The dipole moment μ_z of malononitrile from energy bounds alone

Malononitrile, C₃H₂N₂, has the SMILES N#CCC#N, whose order numbers its heavy atoms. The conformer taken has these (x, y, z) in Å and their images under x → −x and y → −y: N1 (0, −2.20, 0.98), C2 (0, −1.22, 0.36), C3 (0, 0, −0.46), H on C3 (0.88, 0, −1.11). Ĥ is the Coulomb Hamiltonian of 24 electrons (10 more are frozen) in 14 orbitals: 4a₁² 3b₂² 5a₁² 4b₂² 6a₁² 1b₁² 7a₁² 5b₂² 1a₂² 8a₁² 6b₂² 2b₁² of Hartree–Fock (RHF) in cc-pVDZ, and the lowest 2 of the 10 virtual combinations closest to the STO-3G space. Its rounded integrals define a finite-basis problem, not the continuum one. Energies are in mEh, with totals counted from E(RHF) = −223.659 Eh. The Fock levels are 4a₁ −1258, 3b₂ −1244, 5a₁ −1110 (41% on C3), 4b₂ −789 (40% on C3), 6a₁ −731 (46% on C3), 1b₁ −693 (50% on C3), 7a₁ −590, 5b₂ −584, 1a₂ −504, 8a₁ −501, 6b₂ −488, 2b₁ −479, 9a₁ 246 and 3b₁ 263. Percentages are uncertified weights of orbitals on atoms and, below, of vectors in excitations i → a of the RHF determinant (only the largest are listed).

ψ is the lowest of 861 ¹A₁ states (in C₂v), and A is the dipole moment μ_z, Σqz over all charges q, about the centre of nuclear charge (in D). Operators are projected on these states. Enclose ⟨A⟩ in ψ from the concavity of the lowest energy of Ĥ + λA, using a sharp floor under the second level and these trial states, found anew at each λ in fixed orbitals: Ritz vectors in the Hartree–Fock determinant's Krylov spaces. Bounds are rounded outwards. Widths are taken from the printed bounds; other table entries, intermediate steps and diagnostics use unrounded values.

As exceptions, the worked example's bounds on ⟨A⟩, its δ, each λ* and ratios quoted in the text come from the printed numbers. The Ritz bound U is rounded up, and Temple's L down.

Shell by shell, RHF gives −2.875 (frozen electrons) − 2×1.093 (4a₁) − 2×1.625 (3b₂) + 2×2.705 (5a₁) + 2×1.975 (4b₂) + 2×3.826 (6a₁) + 2×4.431 (1b₁) − 2×3.220 (7a₁) − 2×2.965 (5b₂) − 2×1.470 (1a₂) − 2×0.754 (8a₁) − 2×1.732 (6b₂) − 2×0.633 (2b₁) ≈ −3.98. A's spectrum lies between A₋ = −29.8 and A₊ = 13.5. With ψ as a trial state, the lowest ¹A₁ level of Ĥ + λ(A + 4) obeys E₀(λ) ≤ E₀(0) + λ(⟨A⟩ + 4). So ⟨A⟩ is enclosed by a Ritz bound U ≥ E₀(0) and Temple's L = E − σ²/(β − E) ≤ E₀(±λ), where E and σ are a trial state's mean energy and spread. β is the second level (at λ = 0, 49% 8a₁ → 9a₁) rounded down, and is proved by an untimed Cholesky factorization after lifting the lowest state. λ is in mEh per D.

Krylov 4 (4 functions) has U = −34.254. At λ = 2, L = −34.0862 − 9.6653²/(435 + 34.0862) ≈ −34.286, so ⟨A⟩ ≥ −4 + (−34.286 + 34.254)/2 ≈ −4.02. At λ = −2, L = −34.6276 − 12.533²/(432 + 34.6276) ≈ −34.965, so ⟨A⟩ ≤ −4 + (−34.254 + 34.965)/2 ≈ −3.64.
λ | E | σ | β | L | ⟨A⟩
−10 | −38.223 | 23.0 | 422 | −39.378 | ≤ −3.48
−5 | −35.578 | 16.2 | 429 | −36.146 | ≤ −3.62
−2 | −34.628 | 12.5 | 432 | −34.965 | ≤ −3.64
−1 | −34.415 | 11.5 | 432 | −34.700 | ≤ −3.55
−0.5 | −34.328 | 11.1 | 433 | −34.592 | ≤ −3.32
0 | −34.254 | 10.7 | 433 | −34.499 | –
0.5 | −34.193 | 10.3 | 434 | −34.422 | ≥ −4.34
1 | −34.145 | 10.1 | 434 | −34.361 | ≥ −4.11
2 | −34.086 | 9.67 | 435 | −34.286 | ≥ −4.02
5 | −34.216 | 10.2 | 436 | −34.437 | ≥ −4.04
10 | −35.471 | 15.7 | 437 | −35.995 | ≥ −4.18

Summed over excited states, the uncertified curvature −E₀″(0) is χ = 2×4.05²/634 (40% 2b₁ → 3b₁) + … ≈ 0.0553. If the uncertainty δ = U − L(0) = 0.245 and χ stayed constant, ±λ would give a width of 2δ/λ + χλ, which is least, 0.33, at λ* = √(0.490/0.0553) ≈ 3.0. Of the actual 0.38, rounding aside, about 51% comes from the errors of L, 30% from curvature and the rest from the error of U. Upper bounds E cannot replace L: doing so at λ = ±0.2 would claim [−3.8700, −3.8597], and miss the true −3.8508.

For each trial space, trying round λ in a range set by λ*, the excitation gap and A's spread, and with the width in units of 0.132, the distance from RHF's −3.983 to the uncertified true −3.851:
trial | dimension | ms each | δ | λ* | best λ tried | lower | upper | width
RHF | 1 | <0.1 | 120 | 66 | ±50 | −11 | 3 | 110
Krylov 2 | 2 | 0.7 | 9.4 | 18 | ±20 | −5.1 | −2.5 | 20
Krylov 4 | 4 | 1 | 0.24 | 3.0 | ±2 | −4.02 | −3.64 | 2.9
Krylov 6 | 6 | 2 | 0.025 | 0.95 | ±1 | −3.90 | −3.79 | 0.83
Krylov 8 | 8 | 3 | 0.0015 | 0.23 | ±0.2 | −3.864 | −3.837 | 0.20

From Krylov 4 to Krylov 8, δ shrinks 160-fold and the width 14-fold. The RHF value, −3.9831, is first excluded by Krylov 6, and Krylov 8 proves that correlation in this space raises ⟨A⟩ by 0.119 to 0.147 D. ⟨A⟩ is negative, as Krylov 2 is the first to prove. Of the uncertified shift, 0.132, changes of occupation (chiefly 8a₁ −0.012, 6b₂ −0.010, 2b₁ −0.010, 9a₁ +0.025 and 3b₁ +0.022) supply 0.031. The other 0.101 is off-diagonal, A_pq times the density matrix, with its largest terms from 2b₁–3b₁ (2×2.05×0.0138 ≈ 0.057), 8a₁–9a₁ (2×1.78×0.00826 ≈ 0.029) and 1b₁–2b₁ (2×2.33×0.00267 ≈ 0.012).